A Jastrow factor for the transverse-field Ising model on a graph of eight sites and eight bonds

Each site has a spin ½ with Pauli matrices X, Y, Z, and a string is a product of these. Enclose the lowest eigenvalue E₀ of
  (a) H = Z₁Z₂ + Z₂Z₃ + Z₃Z₄ + 4Z₄Z₅ + 4Z₄Z₆ + Z₅Z₇ + 4Z₆Z₇ + Z₆Z₈ − 2X₁ − X₂ − 2X₃ − 2X₄ − 2X₅ − X₆ − X₇ − 2X₈
  (b) H = −Z₁Z₂ − 2Z₂Z₃ − 2Z₃Z₄ − Z₄Z₅ − Z₄Z₆ − 2Z₅Z₇ − 2Z₆Z₇ − Z₆Z₈ − 5X₁ − 5X₂ − 2X₃ − 5X₄ − 2X₅ − 2X₆ − 4X₇ − 4X₈

Bounds are rounded outwards (lower ones down, upper ones up). Percentages come from the rounded numbers as printed.

(a) Call a bond broken if its ZZ term is positive, and let ψ be the product of a factor x for each broken bond. No off-diagonal element of H is positive, so the least value of Hψ/ψ is a lower bound (Barta). Flipping a spin multiplies ψ by x for each of its bonds that breaks, and by 1/x for each that heals. Divide the size of each ZZ coupling into shares for its first and second site. Then Hψ/ψ is a sum over sites of a field term, the coefficient of X times those factors, and a bond term, the shares of the broken bonds minus those of the others. Each site can be minimized separately. Take
bond | x | shares of its two sites
1–2 | 2/3 | 3/4, 1/4
2–3 | 3/4 | 1/2, 1/2
3–4 | 3/4 | 3/4, 1/4
4–5 | 1/2 | 1, 3
4–6 | 3/5 | 3, 1
5–7 | 1/2 | 3/4, 1/4
6–7 | 2/5 | 7/4, 9/4
6–8 | 2/3 | 1/4, 3/4
Each line names a site's bonds, and gives its field term plus its bond term for every pattern, in binary order with 1 for broken (00, 01, 10, 11 for two bonds):
  sites 1 (1–2) and 8 (6–8), x = (2/3), shares (3/4): −4/3 − 3/4, −3 + 3/4; least −9/4
  site 2 (1–2, 2–3), x = (2/3, 3/4), shares (1/4, 1/2): −1/2 − 3/4, −8/9 + 1/4, −9/8 − 1/4, −2 + 3/4; least −11/8
  site 3 (2–3, 3–4), x = (3/4, 3/4), shares (1/2, 3/4): −9/8 − 5/4, −2 + 1/4, −2 − 1/4, −32/9 + 5/4; least −19/8
  site 4 (3–4, 4–5, 4–6), x = (3/4, 1/2, 3/5), shares (1/4, 1, 3): −9/20 − 17/4, −5/4 + 7/4, −9/5 − 9/4, −5 + 15/4, −4/5 − 15/4, −20/9 + 9/4, −16/5 − 7/4, −80/9 + 17/4; least −99/20
  site 5 (4–5, 5–7), x = (1/2, 1/2), shares (3, 3/4): −1/2 − 15/4, −2 − 9/4, −2 + 9/4, −8 + 15/4; least −17/4
  site 6 (4–6, 6–7, 6–8), x = (3/5, 2/5, 2/3), shares (1, 7/4, 1/4): −4/25 − 3, −9/25 − 5/2, −1 + 1/2, −9/4 + 1, −4/9 − 1, −1 − 1/2, −25/9 + 5/2, −25/4 + 3; least −13/4
  site 7 (5–7, 6–7), x = (1/2, 2/5), shares (1/4, 9/4): −1/5 − 5/2, −5/4 + 2, −4/5 − 2, −5 + 5/2; least −14/5
So E₀ ≥ −9/4 − 11/8 − 19/8 − 99/20 − 17/4 − 13/4 − 14/5 − 9/4 = −47/2 = −23.5.

For an upper bound, take these blocks side by side (unnormalized, with Z = 1 on ↑):
  2|↑↑↑⟩ + 2|↑↑↓⟩ + 6|↑↓↑⟩ + 3|↑↓↓⟩ + 3|↓↑↑⟩ + 3|↓↑↓⟩ + 4|↓↓↑⟩ + 2|↓↓↓⟩ on sites 1, 2 and 3, with ⟨X₁⟩ = 12/13, ⟨X₂⟩ = 72/91, ⟨X₃⟩ = 6/7, ⟨Z₃⟩ = 3/7, ⟨Z₁Z₂⟩ = −5/13, ⟨Z₂Z₃⟩ = −3/7
  |↑↑↓⟩ + |↓↑↑⟩ + 7|↓↑↓⟩ on sites 4, 6 and 7, with ⟨X₄⟩ = ⟨X₇⟩ = 14/51, ⟨Z₄⟩ = ⟨Z₇⟩ = ⟨Z₄Z₆⟩ = ⟨Z₆Z₇⟩ = −49/51, ⟨X₆⟩ = 0, ⟨Z₆⟩ = 1
  5|↑⟩ + |↓⟩ on site 5, with ⟨X₅⟩ = 5/13, ⟨Z₅⟩ = 12/13
  2|↑⟩ + 3|↓⟩ on site 8, with ⟨X₈⟩ = 12/13, ⟨Z₈⟩ = −5/13
A term's mean is the product of its parts' means in the blocks. This gives ⟨H⟩ = −5/13 − 3/7 + (3/7)·(−49/51) + 4·(−49/51)·(12/13) + 4·(−49/51) + (12/13)·(−49/51) + 4·(−49/51) − 5/13 − 2·(12/13) − 72/91 − 2·(6/7) − 2·(14/51) − 2·(5/13) − 14/51 − 2·(12/13) ≤ −21.5207.

Hence −23.5 ≤ E₀ ≤ −21.5207, a gap of 9.2% of the trial energy's depth below the spectrum's mean (at 0). Numerically (uncertified) E₀ ≈ −21.6881, so the lower bound has 92% of the slack.

(b) Take
bond | x | shares of its two sites
1–2 | 7/8 | 1/2, 1/2
2–3 | 3/4 | 3/2, 1/2
3–4 | 4/5 | 1/2, 3/2
4–5 | 4/5 | 3/4, 1/4
4–6 | 7/8 | 3/4, 1/4
5–7 | 3/4 | 3/4, 5/4
6–7 | 3/4 | 3/4, 5/4
6–8 | 4/5 | 1/4, 3/4
The site terms are
  site 1 (1–2), x = (7/8), shares (1/2): −35/8 − 1/2, −40/7 + 1/2; least −73/14
  site 2 (1–2, 2–3), x = (7/8, 3/4), shares (1/2, 3/2): −105/32 − 2, −35/6 + 1, −30/7 − 1, −160/21 + 2; least −118/21
  site 3 (2–3, 3–4), x = (3/4, 4/5), shares (1/2, 1/2): −6/5 − 1, −15/8, −32/15, −10/3 + 1; least −7/3
  site 4 (3–4, 4–5, 4–6), x = (4/5, 4/5, 7/8), shares (3/2, 3/4, 3/4): −14/5 − 3, −128/35 − 3/2, −35/8 − 3/2, −40/7, −35/8, −40/7 + 3/2, −875/128 + 3/2, −125/14 + 3; least −83/14
  site 5 (4–5, 5–7), x = (4/5, 3/4), shares (1/4, 3/4): −6/5 − 1, −32/15 + 1/2, −15/8 − 1/2, −10/3 + 1; least −19/8
  site 6 (4–6, 6–7, 6–8), x = (7/8, 3/4, 4/5), shares (1/4, 3/4, 1/4): −21/20 − 5/4, −105/64 − 3/4, −28/15 + 1/4, −35/12 + 3/4, −48/35 − 3/4, −15/7 − 1/4, −256/105 + 3/4, −80/21 + 5/4; least −215/84
  site 7 (5–7, 6–7), x = (3/4, 3/4), shares (5/4, 5/4): −9/4 − 5/2, −4, −4, −64/9 + 5/2; least −19/4
  site 8 (6–8), x = (4/5), shares (3/4): −16/5 − 3/4, −5 + 3/4; least −17/4
So E₀ ≥ −73/14 − 118/21 − 7/3 − 83/14 − 19/8 − 215/84 − 19/4 − 17/4 = −5549/168 ≥ −33.0298.

For an upper bound, take these blocks side by side:
  |↑⟩ + |↓⟩ on site 1, with ⟨X₁⟩ = 1, ⟨Z₁⟩ = 0
  5|↑↑↑⟩ + 4|↑↑↓⟩ + 3|↑↓↑⟩ + 4|↑↓↓⟩ + 4|↓↑↑⟩ + 3|↓↑↓⟩ + 4|↓↓↑⟩ + 5|↓↓↓⟩ on sites 2, 3 and 4, with ⟨X₂⟩ = ⟨X₄⟩ = 32/33, ⟨Z₂⟩ = ⟨Z₄⟩ = 0, ⟨X₃⟩ = 31/33, ⟨Z₂Z₃⟩ = ⟨Z₃Z₄⟩ = 8/33
  6|↑↑↑⟩ + 3|↑↑↓⟩ + 4|↑↓↑⟩ + 4|↑↓↓⟩ + 4|↓↑↑⟩ + 4|↓↑↓⟩ + 3|↓↓↑⟩ + 6|↓↓↓⟩ on sites 5, 6 and 7, with ⟨X₅⟩ = ⟨X₆⟩ = 72/77, ⟨Z₅⟩ = ⟨Z₆⟩ = 0, ⟨X₇⟩ = 68/77, ⟨Z₅Z₇⟩ = ⟨Z₆Z₇⟩ = 27/77
  |↑⟩ + |↓⟩ on site 8, with ⟨X₈⟩ = 1, ⟨Z₈⟩ = 0
This gives ⟨H⟩ = −2·(8/33) − 2·(8/33) − 2·(27/77) − 2·(27/77) − 5 − 5·(32/33) − 2·(31/33) − 5·(32/33) − 2·(72/77) − 2·(72/77) − 4·(68/77) − 4 = −2327/77 ≤ −30.2207.

Hence −33.0298 ≤ E₀ ≤ −30.2207, a gap of 9.3% of the trial energy's depth below the spectrum's mean (at 0). Numerically E₀ ≈ −30.5923, so the lower bound has 87% of the slack.